Density-matrix conditions for a 12-site piece of the triangular lattice in the attractive Hubbard model

The sites, with one orbital each, lie on a triangular grid:

       1   2
 3   4   5
   6       7   8
 9  10      11  12

The 17 nearest-neighbour bonds are 1–2, 3–4–5, 7–8, 9–10, 11–12, 1–4, 1–5, 2–5, 3–6, 4–6, 5–7, 6–9, 6–10, 7–11, 8–11 and 8–12. The Hamiltonian is H = −t Σ hᵢⱼ + Σ εᵢnᵢ + U Σ nᵢ↑nᵢ↓, where hᵢⱼ = Σσ (c†ᵢσ cⱼσ + h.c.) hops along a bond. Here t = 1 and U = −6, so energies are in units of t. The site energy εᵢ is −2 on site 6, and 0 elsewhere.

We bound E₀, the lowest energy of this finite lattice model with 12 electrons and any spin, by minimizing ⟨H⟩ under conditions that every two-electron density matrix obeys. The dual solutions are verified in interval arithmetic.

Bounds are rounded outwards (lower ones down, upper ones up, after a tiny safety margin that can shift even round values). Gaps, gains and their percentages come from the printed numbers.

The one-electron levels are −3.689, −2.778, −2.305, −0.858, −0.195, 0.423, 0.717, 1 (three times), 1.615 and 2.070, so 12 free electrons close a shell below a gap of 0.294. The best determinant found gives E₀ ≤ −44.304 and a Lanczos vector of spin 0 over 853,776 determinants gives E₀ ≤ −45.648, a correlation energy of 1.344.

Averaged over spin rotations and the four permutations of the sites that preserve H, the one- and two-electron density matrices have 2967 distinct entries, which fix ⟨H⟩ and are tied by ⟨Σnᵢ⟩ = 12 and ⟨c†c(Σnᵢ − 12)⟩ = 0. Condition D asks for ⟨A†A⟩ ≥ 0 for every combination A of products cc, which gives blocks of 78 singlet and 66 triplet pairs. Alone, it lets all 66 electron pairs take the ground state of two electrons with the one-body terms divided by 11. That energy is at least −6.3746 for a singlet and −0.5880 for a triplet, so E₀ ≥ 66×(−6.3746) = −420.7236. This puts 12.00 electrons in one orbital.

Q does the same for c†c†, and G for c†c less a constant, with 144 charge and 144 spin operators. T1 and T2 ask for ⟨A†A + AA†⟩ ≥ 0 with A made of ccc or of c†cc, in which three-electron terms cancel. Here their terms lie on at most two sites or on one of the 23 connected triples. Symmetry splits the blocks further.

conditions | largest block | seconds | E₀ ≥ | gap/correlation energy
DQ | 57 | 4.0 | −398.001 | 26217%
DG | 102 | 11 | −46.441 | 59%
DQG | 102 | 14 | −46.175 | 39%
DQG + T1 | 127 | 17 | −46.064 | 31%
DQG + T2 terms within a bond | 102 | 16 | −46.141 | 37%
DQG + T2 terms on any two sites | 286 | 26 | −45.856 | 15%
DQG + T1 + T2 | 391 | 46 | −45.773 | 9.3%

The optima found violate the missing conditions by these lowest eigenvalues, for A with a unit vector of coefficients over distinct products of spin orbitals.

optimum | Q (singlet, triplet) | G (charge, spin) | T1 (spin ½, 3/2) | T2 (spin ½, 3/2)
D | −5.0, −5.0 | −0.048, −60 | −5.0, −5.0 | −60, −60
DQ | imposed | −0.10, −5.0 | −0.50, −0.50 | −5.0, −5.0
DG | −0.12, −0.035 | imposed | −0.11, −0.024 | −0.19, −0.13
DQG | imposed | imposed | −0.063, −0.026 | −0.079, −0.061
DQG + T1 | imposed | imposed | imposed | −0.066, −0.037

A most violated T2 operator at the DQG optimum has 3%, 58% and 39% of its weight on one, two and three sites. Of the 0.402 that T1 and T2 gain together, T1 alone brings 28% and T2 within bonds 8%. Taking one block out of DQG lowers its unrounded bound by 351.825 for G's spin block, 0.184 for Q's singlets, 0.048 for G's charge block and 0.040 for D's singlets, and by under 0.001 for Q's triplets or D's triplets. Some of the uncertified optimal moments compare with the symmetry-averaged trial state's as follows.

moment | DQ | DQG | all five | trial state
⟨n₁⟩ | 1.000 | 0.711 | 0.707 | 0.683
⟨n₂⟩ | 1.000 | 1.099 | 1.043 | 1.031
⟨n₃⟩ | 1.000 | 0.898 | 0.880 | 0.843
⟨n₄⟩ | 1.000 | 0.990 | 0.972 | 1.011
⟨n₅⟩ | 1.000 | 0.762 | 0.709 | 0.629
⟨n₁↑n₁↓⟩ | 5.500 | 0.286 | 0.275 | 0.259
⟨n₂↑n₂↓⟩ | 5.500 | 0.500 | 0.464 | 0.454
⟨n₃↑n₃↓⟩ | 5.500 | 0.412 | 0.402 | 0.385
⟨n₄↑n₄↓⟩ | 5.500 | 0.425 | 0.409 | 0.430
⟨n₅↑n₅↓⟩ | 5.500 | 0.299 | 0.261 | 0.221
⟨h₁₂⟩ | 0.000 | 0.752 | 0.783 | 0.819
⟨h₁₄⟩ | 0.000 | 0.684 | 0.653 | 0.627
⟨h₁₅⟩ | 0.000 | 0.732 | 0.750 | 0.764
⟨h₂₅⟩ | 0.000 | 0.657 | 0.681 | 0.704
⟨h₃₄⟩ | 0.000 | 0.793 | 0.805 | 0.815
⟨S₁·S₂⟩ | 0.000 | −0.033 | −0.039 | −0.044
⟨S₁·S₄⟩ | 0.000 | −0.028 | −0.030 | −0.031
⟨S₁·S₅⟩ | 0.000 | −0.031 | −0.037 | −0.041
⟨S₂·S₅⟩ | 0.000 | −0.028 | −0.033 | −0.036
natural occupation 5 | 1.000 | 1.491 | 1.489 | 1.496
natural occupation 6 | 1.000 | 1.285 | 1.293 | 1.320
natural occupation 7 | 1.000 | 0.636 | 0.606 | 0.565
natural occupation 8 | 1.000 | 0.505 | 0.516 | 0.514

As U varies, the first three rungs give these lower bounds.

U | best determinant | trial spin | E₀ ≤ | DQ | DG | DQG | last gap/correlation energy
−4 | −34.230 | 0 | −35.479 | −266.001 | −36.079 | −35.851 | 30%
1 | −15.544 | 0 | −15.735 | −16.354 | −15.864 | −15.795 | 31%
2 | −12.591 | 1 | −13.161 | −14.934 | −13.720 | −13.520 | 63%
4 | −8.362 | 0 | −9.585 | −13.255 | −10.845 | −10.547 | 79%
8 | −5.265 | 0 | −6.362 | −11.305 | −7.736 | −7.416 | 96%
16 | −3.621 | 0 | −4.292 | −9.199 | −5.198 | −5.009 | 107%